An infinite chain with unequal bonds of BeSe, with a cell of 9.1 bohr and model ions

The chain runs along x with period a = 9.1 bohr, and each cell holds Be at (0, 0, 0) and Se at (0.4, 0, 0), given as (x/a, y, z) with y and z in bohr. The atoms are clamped model ions, with Z = 2, r_c = 1 for Be, and Z = 6, r_c = 0.85 for Se. They repel as point charges, and attract an electron by −Z[erf(2r/r_c + 2) + erf(2r/r_c − 2)]/2r. Electrons, N = 8 per cell, move in all of three-dimensional space with kinetic energy p²/2 and repulsion 1/r (atomic units). Bound the ground-state energy per cell, e, in the limit of long periodic supercells. Then do the same for a second geometry (zigzag chain), with N = 8. That chain runs along x with period a = 6.9 bohr, and each cell holds Be at (0, 1.05, 0) and Se at (1/2, −1.05, 0), given as (x/a, y, z) with y and z in bohr.

Bounds are rounded outwards (lower ones down, upper ones up). Gaps, percentages and bounds on energy differences come from the printed numbers.

From below. Replace the repulsion by erf(r/s)/r with s = 1.6, which is smaller and has a positive Fourier transform. Its energy then lies above its tangent at any reference charge (Onsager). Neutralize each ion by Gaussian clouds ∝ exp(−r²/w²), with the charges Be 1.1 (w = 2.2) + 0.9 (w = 3.5); Se 6 (w = 1.6). The electrons become independent, and a cloud of charge q adds q erf(r/√(w² + s²))/r to its ion's potential, which makes it short-ranged:

r | 0.5 | 1 | 2 | 3 | 4
Be | 0.40 | −0.31 | −0.37 | −0.12 | −0.042
Se | 1.5 | −1.3 | −0.63 | −0.12 | −0.019

The constants per cell are −N/(s√π) = −2.821 for the electrons' self-energy, −7.864 for the clouds', and 0.591 from the leftover repulsions Σqq′ erfc(d/√(w² + w′² + s²))/d between sites at distance d. They come from these pairs, at unrounded d:

pair | d | number per cell | energy
Be–Se | 3.640 | 1 | 0.508
Be–Se | 5.460 | 1 | 0.081
Be–Be | 9.100 | 1 | 0.002
others | – | – | 2×10⁻⁵

Neumann walls can only lower the levels, so cut space at a centred tube of cross-section 12 × 12. Outside it the potential exceeds −0.0047, so nothing there lies below the Fermi level, −0.139. Each screened ion's potential is negative from the walls on, so adding its mirror images lowers the potential inside and makes it periodic. Those bands are certified with 4162 cosine and plane waves, where a Schur complement for the others costs 0.0030, and on 14 k-points, where concavity in k costs 0.0024. With both allowances they sum to at least −2.230, and the occupied ones, with all but the farthest waves' part of that complement, are:

band | parity | near k = 0 | sampled range | electrons | energy
1 | even in y, even in z | −0.594 | −0.594 to −0.592 | 2 | −1.185
2 | even in y, even in z | −0.214 | −0.254 to −0.214 | 2 | −0.471
3 | even in y, odd in z | −0.146 | −0.146 to −0.139 | 2 | −0.285
4 | odd in y, even in z | −0.146 | −0.146 to −0.139 | 2 | −0.285
The energies total −2.226. Concavity, the farthest waves and rounding take off another 0.004.

From above. Take Bloch orbitals that vanish on the walls (3619 waves, periodic parts frozen around each of 5 k-points). Confining the electric field to the tube can only raise its energy (Thomson), which bounds the electrostatics by an Ewald sum over mirror images, whose cores only repel. The freezing damps exchange at separation r by no more than a factor 1 − (r/25)², and what lies beyond is negative and dropped.

trial state | kinetic | ions and Hartree ≤ | exchange ≤ | e ≤ | time
unpolarized | 3.489 | −11.394 | −2.230 | −10.13 | 7 s

The lower bound depends on the clouds as follows, each with its own s. The sums list the three constants in the order above, and gaps are relative to the trial state's exchange energy.

clouds | s | constants + bands | e ≥ | gap to −10.13, over 2.230 | time
points (w = 0) | 2.4 | −1.881 − 9.403 + 0.108 − 2.380 | −13.56 | 154% | 15 s
Be 2 (w = 2.7); Se 6 (w = 1.6) | 1.6 | −2.821 − 7.874 + 0.538 − 2.168 | −12.33 | 99% | 16 s
Be 1.1 (w = 2.2) + 0.9 (w = 3.5); Se 6 (w = 1.6) | 1.6 | −2.821 − 7.864 + 0.591 − 2.230 | −12.33 | 99% | 15 s

At fixed clouds, s trades two losses, measured here in the best trial state: the dropped repulsion erfc(r/s)/r, mirror images included, and the energy of the density's fluctuations about its mean.

s | dropped repulsion | fluctuations | constants + bands | e ≥
0.72 | 0.193 | 4.21 | −6.269 − 9.125 + 0.459 − 0.477 | −15.42
1.1 | 0.448 | 2.21 | −4.103 − 8.631 + 0.503 − 0.881 | −13.12
1.6 | 0.924 | 1.16 | −2.821 − 7.864 + 0.591 − 2.230 | −12.33
2 | 1.38 | 0.758 | −2.257 − 7.239 + 0.684 − 3.738 | −12.55
2.4 | 1.87 | 0.527 | −1.881 − 6.648 + 0.795 − 5.326 | −13.06

The walls can also be moved in. The spreads are the electrons' uncertified rms y and z.

tube | potential outside ≥ | e ≥ (Neumann) | spread | e ≤ (Dirichlet) | spread
7 × 7 | −0.13 | −12.62 | 1.43, 1.43 | −9.76 | 1.21, 1.21
10 × 10 | −0.017 | −12.35 | 1.42, 1.42 | −10.10 | 1.36, 1.36
12 × 12 | −0.0047 | −12.33 | 1.40, 1.40 | −10.13 | 1.40, 1.40

So −12.33 ≤ e ≤ −10.13, a gap of 0.275 per electron. Per cell it is 99% of the trial exchange energy and 22% of the upper bound's size. Narrowing the tube to 7 × 7 costs 0.29 below and 0.37 above. At s = 1.6 the two losses make up 42.0% and 52.7% of the gap, and the band sum's allowances 0.2%, which leaves 5.1% for the rest.

The second chain. With s = 1.6 and the clouds Be 2 (w = 2.5); Se 6 (w = 1.7), the pair terms include 0.564 from 2 Be–Se at 4.039, 0.007 from 1 Be–Be at 6.900 and 0.004 from 1 Se–Se at 6.900. In a tube of 14 × 12, the floor outside is −0.0018 and the bands fill to −0.156:

band | parity | near k = 0 | sampled range | electrons | energy
1 | even in z | −0.640 | −0.640 to −0.624 | 2 | −1.265
2 | even in z | −0.214 | −0.311 to −0.214 | 2 | −0.527
3 | even in z | −0.196 | −0.204 to −0.183 | 2 | −0.389
4 | odd in z | −0.182 | −0.182 to −0.156 | 2 | −0.339
The energies total −2.520. Concavity, the farthest waves and rounding take off another 0.003.

trial state | kinetic | ions and Hartree ≤ | exchange ≤ | e ≤ | time
unpolarized | 3.522 | −11.450 | −2.248 | −10.17 | 2 s

clouds | s | constants + bands | e ≥ | gap to −10.17, over 2.248 | time
points (w = 0) | 2.3 | −1.962 − 9.812 + 0.077 − 1.921 | −13.62 | 153% | 8 s
Be 2 (w = 2.5); Se 6 (w = 1.7) | 1.6 | −2.821 − 7.615 + 0.575 − 2.523 | −12.39 | 99% | 9 s
Be 1.1 (w = 2.3) + 0.9 (w = 2.8); Se 6 (w = 1.7) | 1.6 | −2.821 − 7.610 + 0.591 − 2.543 | −12.39 | 99% | 10 s

s | dropped repulsion | fluctuations | constants + bands | e ≥
0.72 | 0.196 | 4.19 | −6.269 − 8.719 + 0.397 − 0.554 | −15.15
1.1 | 0.457 | 2.20 | −4.103 − 8.292 + 0.457 − 1.035 | −12.98
1.6 | 0.949 | 1.15 | −2.821 − 7.615 + 0.575 − 2.523 | −12.39
2 | 1.43 | 0.753 | −2.257 − 7.050 + 0.703 − 4.045 | −12.65
2.4 | 1.96 | 0.524 | −1.881 − 6.507 + 0.860 − 5.648 | −13.18

tube | potential outside ≥ | e ≥ (Neumann) | spread | e ≤ (Dirichlet) | spread
9 × 7 | −0.12 | −12.56 | 1.65, 1.36 | −9.92 | 1.55, 1.21
12 × 10 | −0.0099 | −12.40 | 1.60, 1.34 | −10.15 | 1.64, 1.36
14 × 12 | −0.0018 | −12.39 | 1.59, 1.32 | −10.17 | 1.66, 1.39

So −12.39 ≤ e ≤ −10.17, a gap of 0.278 per electron. Per formula unit, the second energy minus the first lies between −2.26 and 2.16, though the upper bounds alone differ by −0.04.